BC¹⁰⁺ at a bond length of 0.5, 4fσ state: a lower bound for an excited state, by cutting at its nodes

An electron moves around two fixed nuclei on the z axis: A, of charge 6, at z = −0.25, and B, of charge 5, at z = 0.25. Its distances are a from A and b from B. In atomic units, without the constant Coulomb energy between A and B,
  H = −∇²/2 + V, with V = −6/a − 5/b.
Use the prolate spheroidal coordinates λ = 2(a + b) and μ = 2(a − b), and let p = λ² − μ², so that λ ≥ 1, −1 ≤ μ ≤ 1 and V = 4μ/p − 44λ/p. The eigenfunctions with angular momentum 0 about the axis can be taken to be a function of λ times a function of μ. E is the energy of the one with no nodes in λ and three nodes in μ, named here by its united-atom limit. Numerically, E ≈ −3.87774 (computed). The task is to prove E ≥ −3.882 without a basis set.

On functions of λ and μ, 0.125p(H + 3.882) acts as the sum of
  L = −(λ² − 1)∂²/∂λ² − 2λ∂/∂λ + 0.48525λ² − 5.5λ and
  M = −(1 − μ²)∂²/∂μ² + 2μ∂/∂μ + 0.5μ − 0.48525μ².
Let F be L's eigenvalue with no nodes, and G be M's with three nodes. If −3.882 is replaced by a higher energy, F + G falls, because p > 0, and it vanishes at E. So the claim is that F + G ≥ 0. Numerically F ≈ −11.7410 and G ≈ 11.7555, so the two lower bounds can afford to lose 0.0145 between them.

To bound an eigenvalue with n nodes, cut the range at any n points. Vanishing there is n conditions, so by the min–max principle the eigenvalue is at least the lowest of the pieces' own lowest eigenvalues, for functions that vanish at the cuts. Nothing is lost if the cuts are at the true nodes. By Barta's inequality, a piece's lowest eigenvalue is at least the infimum of w = Lφ/φ, or Mφ/φ, for any smooth φ that is positive inside it. Take φ to be exp(−S) times a factor that vanishes at the cuts, with separate coefficients in S on each piece. Each round works on one variable, and first tries moving its cuts, if any are free to move. If there are none, or that wins back too little of the loss, it adds a term instead. The terms to try are drawn at random from a short list, with some constants sized from the computed mean of λ. They are judged by the total over the pieces, since moving the cuts can share out a gain. Optimized values are only computed. The losses come from the printed numbers, as does the final percentage, which is rounded up.

λ needs no cut.
On λ ≥ 1, with φ = exp(−αλ),
  w = −α²(λ² − 1) + (2α − 5.5)λ + 0.48525λ².
The best choice is α ≈ 0.182, for which inf w ≈ −14.55.

First cut μ at the nodes of the united atom's spherical harmonic, μ = −0.77, 0 and 0.77.
On −1 ≤ μ ≤ −0.77, with φ = (−0.77 − μ) exp(−αμ),
  w = −α²(1 − μ²) + (0.5 − 2α)μ − 0.48525μ² − 2α(1 − μ²)/(−0.77 − μ) − 2μ/(−0.77 − μ).
The best choice is α ≈ 1.57, for which inf w ≈ 10.67.
On −0.77 ≤ μ ≤ 0, with φ = −μ(0.77 + μ) exp(−αμ),
  w = −α²(1 − μ²) + (0.5 − 2α)μ − 0.48525μ² + (−2 + 1.54μ + 6μ²)/(μ(0.77 + μ)) − 2α(1 − μ²)(−0.77 − 2μ)/(μ(0.77 + μ)).
The best choice is α ≈ 0.810, for which inf w ≈ 11.28.
On 0 ≤ μ ≤ 0.77, with φ = μ(0.77 − μ) exp(−αμ),
  w = −α²(1 − μ²) + (0.5 − 2α)μ − 0.48525μ² − (−2 − 1.54μ + 6μ²)/(μ(0.77 − μ)) + 2α(1 − μ²)(0.77 − 2μ)/(μ(0.77 − μ)).
The best choice is α ≈ −0.774, for which inf w ≈ 11.69.
On 0.77 ≤ μ ≤ 1, with φ = (μ − 0.77) exp(−αμ),
  w = −α²(1 − μ²) + (0.5 − 2α)μ − 0.48525μ² + 2α(1 − μ²)/(μ − 0.77) + 2μ/(μ − 0.77).
The best choice is α ≈ −1.54, for which inf w ≈ 11.61.

Round 1. The bounds lose 2.8 on F and 1.1 on G, so work on F. The best S is about 0.2λ, for which w is −5.4, −8.7, −13.1, −11.4 and 45.1 at λ = 1.2, 2.1, 3.9, 8.4 and 17.3. Try another term in S:
  term | inf w
  1/λ | −13.16
  λ³ | not tried, as it would send w to −∞ for large λ
  λ² | not tried, as it would send w to −∞ for large λ
Keep 1/λ, so that S = αλ + β/λ.

Round 2. The bounds lose 1.4 on F and 1.1 on G, so work on F. The best S is about 0.3λ + 4.17/λ, for which w is −13.0, −10.5, −11.9, −11.0 and 36.0 at λ = 1.2, 2.1, 3.9, 8.4 and 17.3. Try another term in S:
  term | inf w
  ln(1 + λ) | −11.7586
  1/(5 + λ) | −11.7556
  λ² | not tried, as it would send w to −∞ for large λ
Keep 1/(5 + λ), so that S = αλ + β/λ + γ/(5 + λ).

Round 3. The bounds lose 0.015 on F and 1.1 on G, so work on G. The lowest piece is −1 ≤ μ ≤ −0.77. A piece's level rises as it shrinks, so adjust the cuts numerically, towards equal bounds. Rounded, the new cuts are at μ = −0.782, −0.02 and 0.765, and inf w on the pieces is 11.35, 11.34, 11.37 and 11.35.

Round 4. The bounds lose 0.015 on F and 0.42 on G, so work on G. An attempt to move the cuts gains little. The piece whose bound is furthest below its own computed level is −0.02 ≤ μ ≤ 0.765, where the best S is about −0.74μ, for which w is 32.53, 12.63, 11.38, 11.75 and 13.63 at μ = 0.02, 0.19, 0.37, 0.55 and 0.7. Try another term in S:
  term | inf w on each piece
  μ⁴ | 11.49, 11.51, 11.53, 11.49
  ln(1 + μ²) | 11.43, 11.86, 11.93, 11.42
  μ³ | 11.50, 11.61, 11.64, 11.49
Keep ln(1 + μ²), which has the highest total, so that S = αμ + β ln(1 + μ²).

Round 5. The bounds lose 0.015 on F and 0.34 on G, so work on G. The lowest piece is 0.765 ≤ μ ≤ 1. A piece's level rises as it shrinks, so adjust the cuts numerically, towards equal bounds. Rounded, the new cuts are at μ = −0.7863, −0.021 and 0.7701, and inf w on the pieces is 11.697, 11.697, 11.696 and 11.696.

Round 6. The bounds lose 0.015 on F and 0.060 on G, so work on G. An attempt to move the cuts gains little. The piece whose bound is furthest below its own computed level is 0.7701 ≤ μ ≤ 1, where the best S is about −11.077μ + 9.5 ln(1 + μ²), for which w is 12.970, 12.315, 11.832, 11.696 and 11.770 at μ = 0.78, 0.83, 0.89, 0.94 and 0.98. Try another term in S:
  term | inf w on each piece
  μ⁴ | 11.785, 11.716, 11.708, 11.784
  ln(2 + μ) | 11.785, 11.714, 11.707, 11.785
  1/(2 − μ) | 11.786, 11.717, 11.707, 11.782
  μ² | 11.786, 11.712, 11.704, 11.786
Keep μ⁴, which has the highest total, so that S = αμ + β ln(1 + μ²) + γμ⁴.

Round 7. The bounds lose 0.015 on F and 0.048 on G, so work on G. The lowest piece is −0.021 ≤ μ ≤ 0.7701. A piece's level rises as it shrinks, so adjust the cuts numerically, towards equal bounds. Rounded, the new cuts are at μ = −0.78564, −0.02086 and 0.76935, and inf w on the pieces is 11.7436, 11.7434, 11.7434 and 11.7433.

Round 8. The bounds lose 0.015 on F and 0.012 on G, so work on F. The best S is about 0.59467λ + 2.525/λ + 37.9/(5 + λ), for which w is −11.647, −11.709, −11.756, −11.748 and −7.534 at λ = 1.2, 2.1, 3.9, 8.4 and 17.3. Try another term in S:
  term | inf w
  λ² | not tried, as it would send w to −∞ for large λ
  ln(5 + λ) | −11.7555
  ln(λ) | −11.7511
  λ³ | not tried, as it would send w to −∞ for large λ
  ln(1 + λ) | −11.7444
Keep ln(1 + λ), so that S = αλ + β/λ + γ/(5 + λ) + δ ln(1 + λ).

Round 9. The bounds lose 0.0034 on F and 0.012 on G, so work on G. An attempt to move the cuts gains little. The piece whose bound is furthest below its own computed level is −0.02086 ≤ μ ≤ 0.76935, where the best S is about −1.1315μ + 0.474 ln(1 + μ²) + 0.028μ⁴, for which w is 14.517, 11.753, 11.755, 11.744 and 11.775 at μ = 0.02, 0.19, 0.37, 0.55 and 0.71. Try another term in S:
  term | inf w on each piece
  ln(2 + μ) | 11.7447, 11.7474, 11.7447, 11.7447
  μ⁶ | 11.7448, 11.7450, 11.7468, 11.7447
  1/(2 + μ) | 11.7448, 11.7537, 11.7556, 11.7447
  ln(2 − μ) | 11.7448, 11.7443, 11.7509, 11.7446
  μ³ | 11.7448, 11.7475, 11.7514, 11.7447
Keep 1/(2 + μ), which has the highest total, so that S = αμ + β ln(1 + μ²) + γμ⁴ + δ/(2 + μ).

Round 10. The bounds lose 0.0034 on F and 0.011 on G, so work on G. The lowest piece is 0.76935 ≤ μ ≤ 1. A piece's level rises as it shrinks, so adjust the cuts numerically, towards equal bounds. Rounded, the new cuts are at μ = −0.78573, −0.02089 and 0.76945, and inf w on the pieces is 11.7504, 11.7502, 11.7505 and 11.7501.

The bounds are now about −11.7444 and 11.7501, whose sum is safely positive. So it is enough to prove F ≥ −11.747 and G ≥ 11.747. On each piece, try subsets of the terms, and keep the fewest that leave room for rounding. Round their coefficients one at a time, optimizing the rest again. With these rounded coefficients, each piece's inequality is one for a polynomial on an interval, and is proved by Bernstein subdivision:
  λ ≥ 1: φ = exp(−S) with S = 0.683λ + 2.077/λ + 6.8/(5 + λ) − 2.5 ln(1 + λ) gives w ≥ −11.747
  −1 ≤ μ ≤ −0.78573: φ = (−0.78573 − μ) exp(−S) with S = 6.54μ + 4.4 ln(1 + μ²) + 0.11μ⁴ gives w ≥ 11.747
  −0.78573 ≤ μ ≤ −0.02089: φ = (0.78573 + μ)(−0.02089 − μ) exp(−S) with S = 0.579μ + 1.01 ln(1 + μ²) + 0.456μ⁴ − 3/(2 + μ) gives w ≥ 11.747
  −0.02089 ≤ μ ≤ 0.76945: φ = (0.76945 − μ)(0.02089 + μ) exp(−S) with S = 1.791μ − 0.7 ln(1 + μ²) − 0.11μ⁴ + 12/(2 + μ) gives w ≥ 11.747
  0.76945 ≤ μ ≤ 1: φ = (μ − 0.76945) exp(−S) with S = −0.708μ + ln(1 + μ²) + 16.4/(2 + μ) gives w ≥ 11.747
Hence F + G ≥ 0, and E ≥ −3.882, which is within 0.11% of the computed E.